The vorticity at which a superconducting disc nucleates in a non-uniform field

The linearized Ginzburg–Landau operator H = (−i∇ − A)² acts on the continuum disc r < 1, with ∂ψ/∂r = 0 at r = 1. The field is B = −4 + 12r², plus a line of 2/3 flux quanta at the centre, where ψ vanishes, so A_φ = (2/3)/r − 2r + 3r³. Which angular factor e^(imφ) has the lowest level E, and what is E?

Bounds are rounded outwards (lower ones down, upper ones up). Gaps come from the printed numbers.

The enclosed flux is Φ = 2/3 − 2r² + 3r⁴ quanta, and sector m has the potential (m − Φ)²/r². Since 1/3 ≤ Φ ≤ 5/3, any m < 0 or m > 2 has a higher potential everywhere than the nearer of those two, and can't be lowest. Put x = r² and write the radial function as r^|m − 2/3| f(x). For f > 0 obeying the boundary conditions, a sector's lowest level lies within the range of Hf/f (Barta). When its numerator and denominator are expanded in x^j(1 − x)^(n − j), with n the larger degree, Hf/f is a weighted mean of the ratios of their coefficients. Numerical solutions suggest separating the sectors at 1.6.

m = 1: Hf = [−12x f″ − 16f′ + (4 + 6x − 36x² + 27x³)f]/3, with f′(1) = −(1/6)f(1).
  f = 19 + x − 4x³ + 2x⁴, f′ = 1 − 12x² + 8x³,
  Hf/f = (60 + 118x − 198x² + 45x³ + 11x⁴ + 156x⁵ − 180x⁶ + 54x⁷)/(57 + 3x − 12x³ + 6x⁴).
The ratios are 60/57 ≈ 1.05, 538/402 ≈ 1.34, 1770/1215 ≈ 1.46, 2925/2028 ≈ 1.44, 2671/2013 ≈ 1.33, 1509/1188 ≈ 1.27, 483/387 ≈ 1.25, 66/54 ≈ 1.22, all below 1.6.

m = 0: Hf = [−12x f″ − 20f′ − (8 − 24x + 36x² − 27x³)f]/3, with f′(1) = −(1/3)f(1).
  f = 10 − 7x + 5x² − 3x³ + x⁴, f′ = −7 + 10x − 9x² + 4x³,
  Hf/f = (60 − 24x − 172x² + 442x³ − 449x⁴ + 267x⁵ − 117x⁶ + 27x⁷)/(30 − 21x + 15x² − 9x³ + 3x⁴).
The ratios are 60/30 ≈ 2.00, 396/189 ≈ 2.10, 944/519 ≈ 1.82, 1322/801 ≈ 1.65, 1219/747 ≈ 1.63, 752/420 ≈ 1.79, 254/132 ≈ 1.92, 34/18 ≈ 1.89, all above 1.6.

m = 2: Hf = [−12x f″ − 28f′ + (16 − 12x − 36x² + 27x³)f]/3, with f′(1) = −(2/3)f(1).
  f = 5 − 2x, f′ = −2,
  Hf/f = (136 − 92x − 156x² + 207x³ − 54x⁴)/(15 − 6x).
The ratios are 136/15 ≈ 9.07, 452/54 ≈ 8.37, 384/72 ≈ 5.33, 163/42 ≈ 3.88, 41/9 ≈ 4.56, all above 1.6.

So the ground state has m = 1. Polynomials fitted to flatten Hf/f about the numerical energies, checked exactly, for it and for m = 0, which lies about 0.532 higher:
degree | E ≥ | E ≤ | m = 0 level ≥ | ≤ | E's gap/splitting | seconds
3 | 1.02 | 1.61 | 1.49 | 2.14 | 1.1 | 0.01
4 | 1.294 | 1.311 | 1.790 | 1.876 | 0.032 | 0.01
6 | 1.30232 | 1.30275 | 1.8340 | 1.8354 | 8.1e-4 | 0.02
8 | 1.3025382 | 1.3025411 | 1.834692 | 1.834726 | 5.5e-6 | 0.03

The candidate sectors' lowest levels are about 1.835 (m = 0), 1.303 (m = 1) and 5.487 (m = 2).

The lowest sector as B is scaled, with the flux line fixed:
factor | m | lower | upper
0.3 | 1 | 0.9208 | 0.9209
0.55 | 1 | 1.0306 | 1.0307
0.85 | 1 | 1.2012 | 1.2013
1 | 1 | 1.3025 | 1.3026
1.1 | 1 | 1.3759 | 1.3760